Temple's inequality by Wick ordering in two dimensions

(a) A particle in two dimensions has H = −∇² + V with V = x⁴/10 + x²y²/2 + y⁴/10 + y² (ħ²/2m = 1). E₀ is its lowest energy. Enclose E₀ from the mean and variance of H in a Gaussian.
(b) As in (a), with V = x⁴/10 + x²y²/2 + y⁴ + y².

Bounds are rounded outwards (lower ones down, upper ones up), and energy variances are rounded up. Gaps and percentages come from the rounded numbers as printed.

(a) The ground state is unchanged by every reversal of coordinates that keeps V; let E₁ be the next such level. With V₀ = 9x²/16 + 25y²/16,
  V − V₀ = (1/10)(x² + y² − 45/16)² + 3x²y²/10 − 405/512
V₀'s first such excited state is the one that grows as x² times its Gaussian, at 3/4 + 5/4 + 3/2 + 3/2 = 5, so E₁ ≥ 5 − 405/512 > 21/5 = ρ. If E₁ ≥ ρ, then (H − E₀)(H − ρ) ≥ 0, so a state of mean energy η < ρ and variance σ² gives Temple's bounds η − σ²/(ρ − η) ≤ E₀ ≤ η.

If a Gaussian φ² gives x the variance α, the Wick powers :x²: = x² − α, :x³: = x³ − 3αx and :x⁴: = x⁴ − 6αx² + 3α² are orthogonal, with ⟨(:xⁿ:)²⟩ = n!αⁿ. Mixed powers are their products. In them, the constant term of Hφ/φ is η and the rest gives σ².

Take φ = e^(−x²/2 − y²/2), with variances (1/2, 1/2). Then
  Hφ/φ = x⁴/10 + x²y²/2 + y⁴/10 − x² + 2
    = (1/10):x⁴: + (1/2):x²y²: + (1/10):y⁴: − (9/20):x²: + (11/20):y²: + 71/40
  σ² = (1/10)²(3/2) + (1/2)²(1/4) + (1/10)²(3/2) + (9/20)²(1/2) + (11/20)²(1/2) ≤ 0.345
with 44% of that from :y²:. So η = 71/40 and E₀ ≥ 71/40 − 0.345/(21/5 − 71/40) = 1267/776 > 1.632.

Take φ = e^(−3x²/8 − 5y²/8), with variances (2/3, 2/5). Then
  Hφ/φ = x⁴/10 + x²y²/2 + y⁴/10 − 9x²/16 − 9y²/16 + 2
    = (1/10):x⁴: + (1/2):x²y²: + (1/10):y⁴: + (3/80):x²: + (13/1200):y²: + 643/375
  σ² = (1/10)²(128/27) + (1/2)²(64/225) + (1/10)²(384/625) + (3/80)²(8/9) + (13/1200)²(8/25) ≤ 0.126
with 56% of that from :x²y²:. So η = 643/375 and E₀ ≥ 643/375 − 0.126/(21/5 − 643/375) > 1.663.

So 1.663 ≤ E₀ ≤ 1.715, a gap of 3.1% of the zero-point energy. Numerically (uncertified) E₀ ≈ 1.7022. On the same scale the lower bounds 1.632 and 1.663 miss it by 4.1% and 2.3%, and the upper bounds 1.775 and 1.715 by 4.3% and 0.75%.

(b) With V₀ = x² + 4y²,
  V − V₀ = (1/10)(x² + 5y²/2 − 5)² + (3/8)(y² − 2/3)² − 8/3
V₀'s first such excited state is the one that grows as x² times its Gaussian, at 1 + 2 + 2 + 2 = 7, so E₁ ≥ 7 − 8/3 = 13/3 = ρ.

Take φ = e^(−x²/2 − y²), with variances (1/2, 1/4). Then
  Hφ/φ = x⁴/10 + x²y²/2 + y⁴ − x² − 3y² + 3
    = (1/10):x⁴: + (1/2):x²y²: + :y⁴: − (23/40):x²: − (5/4):y²: + 83/40
  σ² = (1/10)²(3/2) + (1/2)²(1/16) + (3/32) + (23/40)²(1/2) + (5/4)²(1/8) ≤ 0.485
with 40% of that from :y²:. So η = 83/40 and E₀ ≥ 83/40 − 0.485/(13/3 − 83/40) = 4033/2168 > 1.860.

Take φ = e^(−3x²/8 − 7y²/8), with variances (2/3, 2/7). Then
  Hφ/φ = x⁴/10 + x²y²/2 + y⁴ − 9x²/16 − 33y²/16 + 5/2
    = (1/10):x⁴: + (1/2):x²y²: + :y⁴: − (11/560):x²: − (5/336):y²: + 1969/980
  σ² = (1/10)²(128/27) + (1/2)²(64/441) + (384/2401) + (11/560)²(8/9) + (5/336)²(8/49) ≤ 0.245
with 65% of that from :y⁴:. So η = 1969/980 and E₀ ≥ 1969/980 − 0.245/(13/3 − 1969/980) > 1.903.

So 1.903 ≤ E₀ ≤ 2.010, a gap of 5.4% of the zero-point energy. Numerically (uncertified) E₀ ≈ 1.9911. On the same scale the lower bounds 1.860 and 1.903 miss it by 6.6% and 4.4%, and the upper bounds 2.075 and 2.010 by 4.2% and 0.95%.